A two-electron ZnO quantum dot in a magnetic field

Two electrons move in a continuous plane with ħω₀ = 10 meV of parabolic confinement and a perpendicular field of 20 T. ZnO is modelled by one band with m* = 0.3, dielectric constant 8.5 and |g*| = 2, taking 1 hartree = 27211.4 meV and μ_B = 0.057884 meV/T as exact. Is the ground state a singlet or a triplet?

Bounds on ε, on energies and on the fields at which levels change order are rounded outwards (lower ones down, upper ones up). Percentages come from the printed bounds.

In meV, ½ħω_c = 0.057884 × 20/0.3 = 3.8589333, ħω = √(10² + 3.8589333²) = 10.718739, and the effective hartree is 27211.4 × 0.3/8.5² = 112.98851. So the relative motion is p² + r²/4 + λ/r with λ = √(112.98851/10.718739) = 3.2467234. If λ/r raises its lowest level of angular momentum m by ε, the energy is 10.718739(2 + m + ε) − 3.8589333m, less 2 × 0.057884 × 20 = 2.315360 for the triplets of odd m. Only m ≥ 0 can win.

In the free state, Bazley gives ε ≥ min(λ/⟨r⟩, 2), and first order ε ≤ λ⟨r⟩/(2m + 1). The tangent 1/r ≥ 3/2a − r²/2a³ leaves an oscillator.
m | ⟨r⟩ | Bazley | a | tangent | first order
0 | √(π/2) | 2.000 | 2 | 2.435043 + 1(√0.188319 − 1), so 1.869 | 4.070
1 | (3/2)√(π/2) | 1.727 | 2.4 | 2.0292 + 2(√0.5303 − 1), so 1.485 | 2.035
2 | (15/8)√(π/2) | 1.381 | 2.7 | 1.8037 + 3(√0.6701 − 1), so 1.259 | 1.526

Now let f be that state times n powers of r. Rayleigh–Ritz gives upper bounds, and the inner projection λ/r ≥ λ|g⟩⟨g|r|g⟩⁻¹⟨g|, on the functions g = (free Hamiltonian − energy)f, gives lower ones.
m | at λ = 0 | simple bounds | n = 8
0 | 21.437 | [42.874, 65.063] | [47.74076, 47.74077]
1 | 25.982 | [44.493, 47.795] | [44.91181, 44.91182]
2 | 35.157 | [49.959, 51.514] | [50.40593, 50.40594]
The tangent at a = 3 puts m = 3 above 51.592 even with the Zeeman term, and rises by about 5.5 for each further m. So the ground state is the m = 1 triplet, with the m = 0 singlet 2.82894 to 2.82896 meV higher. Of the listed m, the simple bounds would leave m = 0 and 1 open.

The first five m have these energies at other fields, where a higher m may lie lower.
B (T) | ħω | λ | m = 0 | m = 1 | m = 2 | m = 3 | m = 4
0 | √(100 + 0²) = 10.00 | 3.361 | [45.157, 45.158] | [48.208, 48.209] | [54.695, 54.696] | [62.590, 62.591] | [71.168, 71.169]
5 | √(100 + 0.96473²) = 10.046 | 3.354 | [45.325, 45.326] | [46.851, 46.852] | [52.988, 52.989] | [59.379, 59.380] | [67.615, 67.616]
10 | √(100 + 1.9295²) = 10.184 | 3.331 | [45.823, 45.824] | [45.862, 45.863] | [51.718, 51.719] | [56.686, 56.687] | [64.663, 64.664]
30 | √(100 + 5.7884²) = 11.554 | 3.127 | [50.708, 50.709] | [45.141, 45.142] | [50.510, 50.511] | [50.507, 50.508] | [58.203, 58.204]
40 | √(100 + 7.718²) = 12.63 | 2.991 | [54.482, 54.483] | [46.291, 46.292] | [51.729, 51.730] | [49.591, 49.592] | [57.514, 57.515]
60 | √(100 + 11.58²) = 15.30 | 2.718 | [63.606, 63.607] | [50.435, 50.436] | [56.447, 56.448] | [50.511, 50.512] | [59.372, 59.373]

These selected pairs of levels provably change order:
m | n | between (T) | width/upper end | time
0 and 1 | 2 | 7.08 and 26.68 | 73% | 0.45 s
0 and 1 | 3 | 10.114 and 10.159 | 0.44% | 0.25 s
0 and 1 | 4 | 10.13206 and 10.13228 | 0.0022% | 0.22 s
0 and 1 | 6 | 10.13212 and 10.13213 | 9.9×10⁻⁵% | 0.22 s
1 and 3 | 8 | 60.55714 and 60.55715 | 1.7×10⁻⁵% | 0.30 s